A lower bound worked in full for the nitromethane radical anion (CH₃NO₂⁻) with C–N at 2.1 Å, (3e, 3o)

The model geometry is Cs, with these bond lengths in Å: C–N 1.45; each N–O 1.29; C–H1, C–H2 1.10; C–H3 1.11. Angles: O1–N–C 114°, H3–C–N 111°, H1–C–N 110°. Dihedrals: H3–C–N–O1 −75°, H1–C–N–O1 45°, H2–C–N–O1 165°. From there C–N is set to 2.1 Å, the pieces moving rigidly. H is the Coulomb Hamiltonian of 3 electrons in the 3 natural orbitals of a ²A′ CASSCF/def2-SVP solution, with 15 inner orbitals (9 a′, 6 a″) kept full.

Orbitals (Cs labels; main atomic weights):
1 (a′): σ(C–N); C 2p 37%, N 2p 30%, O 2p 16%
2 (a′): π*(N–O); N 2p 40%, O 2p 28%, C 2p 19%
3 (a′): σ*(C–N); N 2p 43%, C 2p 26%

With E_pq = Σ_σ a†_pσ a_qσ, and leaving out the constant energy of the nuclei and inner orbitals, H = Σ h_pq E_pq + ½ Σ (pq|rs)(E_pq E_rs − δ_qr E_ps). The integrals below, rounded to whole millihartrees (mEh), define this finite model, whose lower bounds say nothing about the continuum. Those not related to them by permutation symmetry are zero.
h₁₁ = −1073, h₂₂ = −847, h₃₃ = −785, h₁₂ = 49, h₁₃ = 72, h₂₃ = −6
(11|11) = 468, (22|22) = 455, (33|33) = 497, (11|22) = 413, (11|33) = 457, (22|33) = 427
(12|12) = 78, (13|13) = 105, (23|23) = 73
(11|12) = −1, (11|13) = −16, (11|23) = 34, (12|13) = 69, (12|22) = −54, (12|23) = 54, (12|33) = −2, (13|22) = −37, (13|23) = 62, (13|33) = −36, (22|23) = −26, (23|33) = 8

Enclose its lowest doublet energy E by a trial state and a certificate short enough to check.

Energy bounds are rounded outwards (lower ones down, upper ones up), and floors on eigenvalues and the certificate's constant are rounded down. Gaps come from the printed energies.

The determinant Φ with occupations |210⟩ has E₀ = 2h₁₁ + h₂₂ + (11|11) + 2(11|22) − (12|12) = −1777. These orthogonal functions have its spin:
E₃₁²Φ/2, with coupling to Φ (13|13) = 105, lies −2h₁₁ + 2h₃₃ − (11|11) + (33|33) − 2(11|22) + 2(22|33) + (12|12) − (23|23) = 638 above it
E₂₁E₃₂Φ, with squared norm 2 and coupling to Φ −h₁₃ − (11|13) + 2(12|23) − (13|22) = 89
E₂₁E₃₁Φ, with coupling to Φ (12|13) = 69
E₃₁E₃₂Φ, with coupling to Φ (13|23) = 62
On Φ and these, H − E₀ has the lower triangle [0; 105, 638; 89, −53, 716; 69, −24, 76, 534; 62, 17, 105, −54, 440]. The coefficients 1, −0.16, −0.1, −0.13, −0.12 give E ≤ −1777 − 44.597/1.0769 ≤ −1818.41. Full CI, which is numerically exact, gives E ≤ −1821.241, so the correlation energy E₀ − E is 44.241 mEh.

On 3 electrons, H is a sum over pairs of K = (h + h′)/2 + v, where h and h′ act on the pair's two electrons and v is their repulsion. A doublet has on average 1.5 singlet and 1.5 triplet pairs. Each costs at least K's lowest eigenvalue for its spin (the D condition). The normalized pair 11 has 2×(−1073)/2 + 468 = −605.0, and 12 has (−1073 − 847)/2 + 413 ± 78. Here are K's blocks, as rounded lower triangles, each with a floor on its eigenvalues that was proved by exact elimination.
Singlet 11, 12, 13, 22, 23, 33: [−605.0; 33.2, −469.0; 28.3, 100.0, −367.0; 78.0, −41.7, 76.4, −392.0; 97.6, 53.0, 84.5, −41.0, −316.0; 105.0, 87.7, 0, 73.0, 7.1, −288.0] ≥ −679.4
Triplet 12, 13, 23: [−625.0; −38.0, −577.0; 55.0, −39.5, −462.0] ≥ −651.6
So E ≥ −1.5×679.4 − 1.5×651.6 = −1996.5, a gap of 396% of the correlation energy.

Holes give the Q condition. The full shell has the Fock elements F₁₁ = −1073 + 468 + 2×413 − 78 + 2×457 − 105 = 952, F₂₂ = −847 + 455 + 2×413 − 78 + 2×427 − 73 = 1137, F₃₃ = −785 + 497 + 2×457 − 105 + 2×427 − 73 = 1302, F₁₂ = −72, F₁₃ = −108 and F₂₃ = −25, and the energy tr(h + F) = 686. Its 3 holes have −F for h and the same repulsion, and form 1.5 singlet and 1.5 triplet pairs.
Singlet 11, 12, 13, 22, 23, 33: [−484.0; 49.5, −553.5; 53.7, 115.5, −565.0; 78.0, −25.5, 76.4, −682.0; 97.6, 71.0, 96.0, −19.1, −719.5; 105.0, 87.7, 25.5, 73.0, 29.0, −805.0] ≥ −879.7
Triplet 12, 13, 23: [−709.5; −22.5, −775.0; 37.0, −28.0, −865.5] ≥ −878.9
So E ≥ 686 − 1.5×879.7 − 1.5×878.9 = −1951.9, a gap of 295%.

Subtracting squares first does better. Let γ_pq = ⟨E_pq⟩ and Γ_pq,rs = Σ_στ ⟨a†_pσ a†_qτ a_sτ a_rσ⟩ = Γ_qp,sr = Γ_rs,pq in a real state, so that ⟨H⟩ = Σ h_pq γ_pq + ½ Σ (pr|qs) Γ_pq,rs. ‖B‖² is ⟨B†B⟩ summed over any spin components, P†_pq = a†_p↑a†_q↓ + a†_q↑a†_p↓ (one term if p = q), and σ_pq = a†_p σ a_q with Pauli's matrices.
s₁ = ‖P†₁₃ + 0.85P†₁₂ + 0.24P†₂₃ + 0.11P†₃₃‖² = 3.5723 − 1.7225γ₁₁ − 0.7801γ₂₂ − 1.0697γ₃₃ − 0.48γ₁₂ − 0.628γ₁₃ − 1.7528γ₂₃ + 0.7225Γ₁₂,₁₂ + 0.7225Γ₁₂,₂₁ + Γ₁₃,₁₃ + Γ₁₃,₃₁ + 0.0576Γ₂₃,₂₃ + 0.0576Γ₂₃,₃₂ + 0.00605Γ₃₃,₃₃ + 1.7Γ₁₂,₁₃ + 0.408Γ₁₂,₂₃ + 1.7Γ₁₂,₃₁ + 0.408Γ₁₂,₃₂ + 0.187Γ₁₂,₃₃ + 0.48Γ₁₃,₂₃ + 0.48Γ₁₃,₃₂ + 0.22Γ₁₃,₃₃ + 0.0528Γ₂₃,₃₃
s₂ = ‖P†₂₂ + 0.84P†₁₁ + 0.84P†₁₃ + 0.15P†₃₃‖² = 3.1393 − 1.4112γ₁₁ − γ₂₂ − 0.7281γ₃₃ − 1.6632γ₁₃ + 0.3528Γ₁₁,₁₁ + 0.7056Γ₁₃,₁₃ + 0.7056Γ₁₃,₃₁ + 0.5Γ₂₂,₂₂ + 0.01125Γ₃₃,₃₃ + 1.4112Γ₁₁,₁₃ + 0.84Γ₁₁,₂₂ + 0.126Γ₁₁,₃₃ + 1.68Γ₁₃,₂₂ + 0.252Γ₁₃,₃₃ + 0.15Γ₂₂,₃₃
s₃ = ‖P†₁₁ + 0.49P†₁₂ + 0.26P†₃₃ + 0.2P†₂₃‖² = 1.6278 − 1.2401γ₁₁ − 0.2801γ₂₂ − 0.1076γ₃₃ − 0.98γ₁₂ − 0.196γ₁₃ − 0.104γ₂₃ + 0.5Γ₁₁,₁₁ + 0.2401Γ₁₂,₁₂ + 0.2401Γ₁₂,₂₁ + 0.04Γ₂₃,₂₃ + 0.04Γ₂₃,₃₂ + 0.0338Γ₃₃,₃₃ + 0.98Γ₁₁,₁₂ + 0.4Γ₁₁,₂₃ + 0.26Γ₁₁,₃₃ + 0.196Γ₁₂,₂₃ + 0.196Γ₁₂,₃₂ + 0.2548Γ₁₂,₃₃ + 0.104Γ₂₃,₃₃
s₄ = ‖σ₁₁ + 0.7σ₁₂ − 0.36σ₁₃ + 0.1σ₂₁‖² = 3.03γ₁₁ + 1.47γ₂₂ + 0.3888γ₃₃ + 4.2γ₁₂ − 2.16γ₁₃ − 1.512γ₂₃ − 3Γ₁₁,₁₁ − Γ₁₂,₁₂ − 0.5Γ₁₂,₂₁ − 0.2592Γ₁₃,₁₃ − 0.1296Γ₁₃,₃₁ − 4.8Γ₁₁,₁₂ + 2.16Γ₁₁,₁₃ − 0.42Γ₁₁,₂₂ + 0.216Γ₁₁,₂₃ + 1.008Γ₁₂,₁₃ + 0.504Γ₁₂,₃₁
s₅ = ‖P†₂₂ + 0.59P†₁₁ + 0.11P†₃₃ + 0.1P†₂₃‖² = 1.3802 − 0.3481γ₁₁ − 1.01γ₂₂ − 0.0221γ₃₃ − 0.222γ₂₃ + 0.17405Γ₁₁,₁₁ + 0.5Γ₂₂,₂₂ + 0.01Γ₂₃,₂₃ + 0.01Γ₂₃,₃₂ + 0.00605Γ₃₃,₃₃ + 0.59Γ₁₁,₂₂ + 0.118Γ₁₁,₂₃ + 0.0649Γ₁₁,₃₃ + 0.2Γ₂₂,₂₃ + 0.11Γ₂₂,₃₃ + 0.022Γ₂₃,₃₃

In ⟨H⟩ − 56s₁ − 47.1s₂ − 242.7s₃ − 26.6s₄ − 64s₅, these coefficients change:
constant: −3.5723×56 − 3.1393×47.1 − 1.6278×242.7 − 1.3802×64 ≥ −831.31
γ₁₁: −1073 + 1.7225×56 + 1.4112×47.1 + 1.2401×242.7 − 3.03×26.6 + 0.3481×64 ≈ −667.42
γ₂₂: −847 + 0.7801×56 + 47.1 + 0.2801×242.7 − 1.47×26.6 + 1.01×64 ≈ −662.7
γ₃₃: −785 + 1.0697×56 + 0.7281×47.1 + 0.1076×242.7 − 0.3888×26.6 + 0.0221×64 ≈ −673.62
γ₁₂: 98 + 0.48×56 + 0.98×242.7 − 4.2×26.6 ≈ 251.01
γ₁₃: 144 + 0.628×56 + 1.6632×47.1 + 0.196×242.7 + 2.16×26.6 ≈ 362.53
γ₂₃: −12 + 1.7528×56 + 0.104×242.7 + 1.512×26.6 + 0.222×64 ≈ 165.82
Γ₁₁,₁₁: 234 − 0.3528×47.1 − 0.5×242.7 + 3×26.6 − 0.17405×64 ≈ 164.69
Γ₁₂,₁₂: 413 − 0.7225×56 − 0.2401×242.7 + 26.6 ≈ 340.87
Γ₁₂,₂₁: 78 − 0.7225×56 − 0.2401×242.7 + 0.5×26.6 ≈ −7.43
Γ₁₃,₁₃: 457 − 56 − 0.7056×47.1 + 0.2592×26.6 ≈ 374.66
Γ₁₃,₃₁: 105 − 56 − 0.7056×47.1 + 0.1296×26.6 ≈ 19.21
Γ₂₂,₂₂: 227.5 − 0.5×47.1 − 0.5×64 = 171.95
Γ₂₃,₂₃: 427 − 0.0576×56 − 0.04×242.7 − 0.01×64 ≈ 413.43
Γ₂₃,₃₂: 73 − 0.0576×56 − 0.04×242.7 − 0.01×64 ≈ 59.43
Γ₃₃,₃₃: 248.5 − 0.00605×56 − 0.01125×47.1 − 0.0338×242.7 − 0.00605×64 ≈ 239.04
Γ₁₁,₁₂: −2 − 0.98×242.7 + 4.8×26.6 ≈ −112.17
Γ₁₁,₁₃: −32 − 1.4112×47.1 − 2.16×26.6 ≈ −155.92
Γ₁₁,₂₂: 78 − 0.84×47.1 + 0.42×26.6 − 0.59×64 ≈ 11.85
Γ₁₁,₂₃: 138 − 0.4×242.7 − 0.216×26.6 − 0.118×64 ≈ 27.62
Γ₁₁,₃₃: 105 − 0.126×47.1 − 0.26×242.7 − 0.0649×64 ≈ 31.81
Γ₁₂,₁₃: 68 − 1.7×56 − 1.008×26.6 ≈ −54.01
Γ₁₂,₂₃: 108 − 0.408×56 − 0.196×242.7 ≈ 37.58
Γ₁₂,₃₁: 138 − 1.7×56 − 0.504×26.6 ≈ 29.39
Γ₁₂,₃₂: −74 − 0.408×56 − 0.196×242.7 ≈ −144.42
Γ₁₂,₃₃: 124 − 0.187×56 − 0.2548×242.7 ≈ 51.69
Γ₁₃,₂₂: 108 − 1.68×47.1 ≈ 28.87
Γ₁₃,₂₃: −4 − 0.48×56 = −30.88
Γ₁₃,₃₂: 124 − 0.48×56 = 97.12
Γ₁₃,₃₃: −72 − 0.22×56 − 0.252×47.1 ≈ −96.19
Γ₂₂,₂₃: −52 − 0.2×64 = −64.8
Γ₂₂,₃₃: 73 − 0.15×47.1 − 0.11×64 ≈ 58.9
Γ₂₃,₃₃: 16 − 0.0528×56 − 0.104×242.7 − 0.022×64 ≈ −13.61
Sharing each, unrounded, among its equal moments gives new integrals, and a new K.
Singlet 11, 12, 13, 22, 23, 33: [−338.03; 9.43, −331.62; 17.92, 29.15, −276.64; 11.85, 12.38, 20.42, −318.80; 19.53, 37.22, 95.87, 12.81, −195.30; 31.81, 36.55, 60.16, 58.90, 49.01, −195.53] ≥ −345.56
Triplet 12, 13, 23: [−316.76; −0.25, −315.07; 0.37, −1.25, −314.16] ≥ −316.82
So E ≥ −831.31 − 1.5×345.56 − 1.5×316.82 = −1824.88, a gap of 8.2%, and with the short trial state −1824.88 ≤ E ≤ −1818.41.

What each square buys, with the weights optimized afresh each time:
square | E ≥ with those up to it | E ≥ with all but it
s₁ | −1926.2 | −1903.5
s₂ | −1878.6 | −1857.3
s₃ | −1854.6 | −1878.6
s₄ | −1845.1 | −1854.0
s₅ | −1824.9 | −1845.1

A semidefinite program over all squares of aa, a†a† and a†a (DQG) certifies −1821.357 (a gap of 0.26%, in 0.01 s). Adding T1 and T2′, the sums of two squares of cubic operators whose three-electron terms cancel, gives −1821.242 (exact but for rounding).